The best order of 7 unequal parallel dipoles in a linear harmonic trap

7 classical particles move on the x axis: 2 of kind A (moment q = 1, trap energy 0.5x²), 1 of kind B (moment q = 2, trap energy 0.5x²), 2 of kind C (moment q = 3, trap energy 0.5x²) and 2 of kind D (moment q = 4, trap energy 0.5x²). A pair at distance r adds qq′/r³. Find the order in the ground state, and enclose its energy E₀.

Bounds, including the cost of other orders, are rounded outwards (lower ones down, upper ones up), and the closest rival's energy down and its slack up. Percentages come from the printed bounds.

Clusters first. Write each trap energy as kx²/2. The k total 7, so Lagrange's identity bounds the trap energy below by Σ_pairs kk′r²/14, and each pair can be minimized alone.
pair | number | energy | best r | minimum
AA | 1 | (1/14)r² + 1/r³ | 1.838 | 0.4024
AB | 2 | (1/14)r² + 2/r³ | 2.112 | 0.5309
AC | 4 | (1/14)r² + 3/r³ | 2.29 | 0.6244
AD | 4 | (1/14)r² + 4/r³ | 2.426 | 0.7005
BC | 2 | (1/14)r² + 6/r³ | 2.631 | 0.8239
BD | 2 | (1/14)r² + 8/r³ | 2.787 | 0.9244
CC | 1 | (1/14)r² + 9/r³ | 2.853 | 0.9690
CD | 4 | (1/14)r² + 12/r³ | 3.022 | 1.0871
DD | 1 | (1/14)r² + 16/r³ | 3.201 | 1.2197
So E₀ ≥ 16.79. The sum of a triple's three such pair energies has the minimum (certified as below) AAB 1.861 (×1), AAC 2.054 (×2), AAD 2.210 (×2), BAC 2.362 (×4), BAD 2.533 (×4), CAC 2.586 (×2), CAD 2.769 (×8), DAD 2.961 (×2), CBC 3.302 (×1), CBD 3.520 (×4), DBD 3.746 (×1), CCD 4.085 (×2), DCD 4.340 (×2). Each pair lies in 5 triples, and dividing the total by 5 gives E₀ ≥ 20.23. The 35 clusters of 4, divided by 10, give 24.25. The 21 clusters of 5, divided by 10, give 28.22.

In a fixed order each pair energy is convex in x′ − x, so it lies above its tangent at trial positions, a constant force 3qq′/r⁴. The particles then decouple. With G the net force on one from the others, minimizing kx²/2 − Gx gives E ≥ E_trial − Σ (kx − G)²/(2k) for that whole order. Take DCAABCD at −3.916, −2.14, −0.976, −0.115, 0.893, 2.242, 4.013. For each later particle, a row gives the distance, the pair energy and the force on that particle.
D₁ | 1.776, 2.142162, 3.6185 | 2.94, 0.157405, 0.1606 | 3.801, 0.072839, 0.0575 | 4.809, 0.071933, 0.0449 | 6.158, 0.051388, 0.025 | 7.929, 0.032097, 0.0121
C₂ | 1.164, 1.902227, 4.9026 | 2.025, 0.361282, 0.5352 | 3.033, 0.215047, 0.2127 | 4.382, 0.106961, 0.0732 | 6.153, 0.051513, 0.0251
A₃ | 0.861, 1.566717, 5.4589 | 1.869, 0.306339, 0.4917 | 3.218, 0.090025, 0.0839 | 4.989, 0.032212, 0.0194
A₄ | 1.008, 1.952758, 5.8118 | 2.357, 0.229109, 0.2916 | 4.128, 0.056864, 0.0413
B₅ | 1.349, 2.44408, 5.4353 | 3.12, 0.263406, 0.2533
C₆ | 1.771, 2.160357, 3.6596
particle | G | kx | slack
D₁ | −3.9186 | −3.916 | 3.4×10⁻⁶
C₂ | −2.1303 | −2.14 | 4.7×10⁻⁵
A₃ | −0.9907 | −0.976 | 0.00011
A₄ | −0.0931 | −0.115 | 0.00024
B₅ | 0.8725 | 0.893 | 0.00021
C₆ | 2.2494 | 2.242 | 2.7×10⁻⁵
D₇ | 4.0108 | 4.013 | 2.4×10⁻⁶
The rows' pair energies sum to 2.527824 + 2.63703 + 1.995293 + 2.238731 + 2.707486 + 2.160357, and the trap adds 21.404320. The minimum for DCAABCD is therefore in [35.67040, 35.67105].

trial for DCAABCD | lower | upper | gap/E₀
equal spacing 1.3 from −3.9, matched to the equilibrium | −173 | 42 | 603%
equilibrium rounded to 0.1 | 30.6 | 35.8 | 15%
equilibrium rounded to 0.01 | 35.53 | 35.68 | 0.42%
equilibrium rounded to 0.001 | 35.67040 | 35.67105 | 0.0018%
Measured from the final upper bound, the cluster bounds leave 53%, 43%, 32% and 21%.

The closest rival, DCABACD, taken at −3.954, −2.18, −1.012, 0, 1.012, 2.18, 3.954, has the unbalanced forces 0.003, −0.005, 0.002, 0, −0.002, 0.005, −0.003, so it can't go below its energy less its slack, 35.68099 − 0.00004 = 35.68095. Certifying all 318 orders (up to reflection) at their equilibria, in interval arithmetic, took 0.9 s. The table has the lowest 14 and the highest two.
rank | order | spacings | E, at least
1 | DCAABCD | 1.78, 1.16, 0.86, 1.01, 1.35, 1.77 | 35.671033
2 | DCABACD | 1.77, 1.17, 1.01, 1.01, 1.17, 1.77 | 35.68099
3 | DBCAACD | 1.63, 1.35, 1.11, 0.86, 1.16, 1.77 | 35.968
4 | DBACACD | 1.63, 1.06, 1.11, 1.12, 1.17, 1.77 | 36.132
5 | DBAACCD | 1.63, 1.06, 0.86, 1.11, 1.48, 1.77 | 36.164
6 | CDAABCD | 1.76, 1.25, 0.86, 1.01, 1.35, 1.77 | 36.381
7 | CDABACD | 1.76, 1.25, 1.01, 1.01, 1.17, 1.77 | 36.409
8 | CCBAADD | 1.65, 1.35, 1.01, 0.86, 1.25, 1.88 | 36.411
9 | CDBAACD | 1.75, 1.44, 1.01, 0.86, 1.16, 1.77 | 36.452
10 | CCABADD | 1.65, 1.17, 1.01, 1.01, 1.25, 1.88 | 36.459
11 | DACABCD | 1.44, 1.16, 1.12, 1.01, 1.35, 1.77 | 36.472
12 | CCAABDD | 1.66, 1.16, 0.86, 1.01, 1.44, 1.88 | 36.521
13 | DACBACD | 1.43, 1.16, 1.29, 1.01, 1.16, 1.77 | 36.660
14 | DABACCD | 1.43, 1.05, 1.01, 1.11, 1.47, 1.76 | 36.668
317 | ABDDCCA | 1.13, 1.40, 1.58, 1.48, 1.44, 1.23 | 46.79
318 | ABCDDCA | 1.13, 1.31, 1.48, 1.58, 1.53, 1.23 | 46.86
The first equilibrium's energy is at most 35.671034. So 35.671033 ≤ E₀ ≤ 35.671034, and the ground state is DCAABCD. Any inequivalent order costs at least 0.0099 more, about 0.028% of E₀.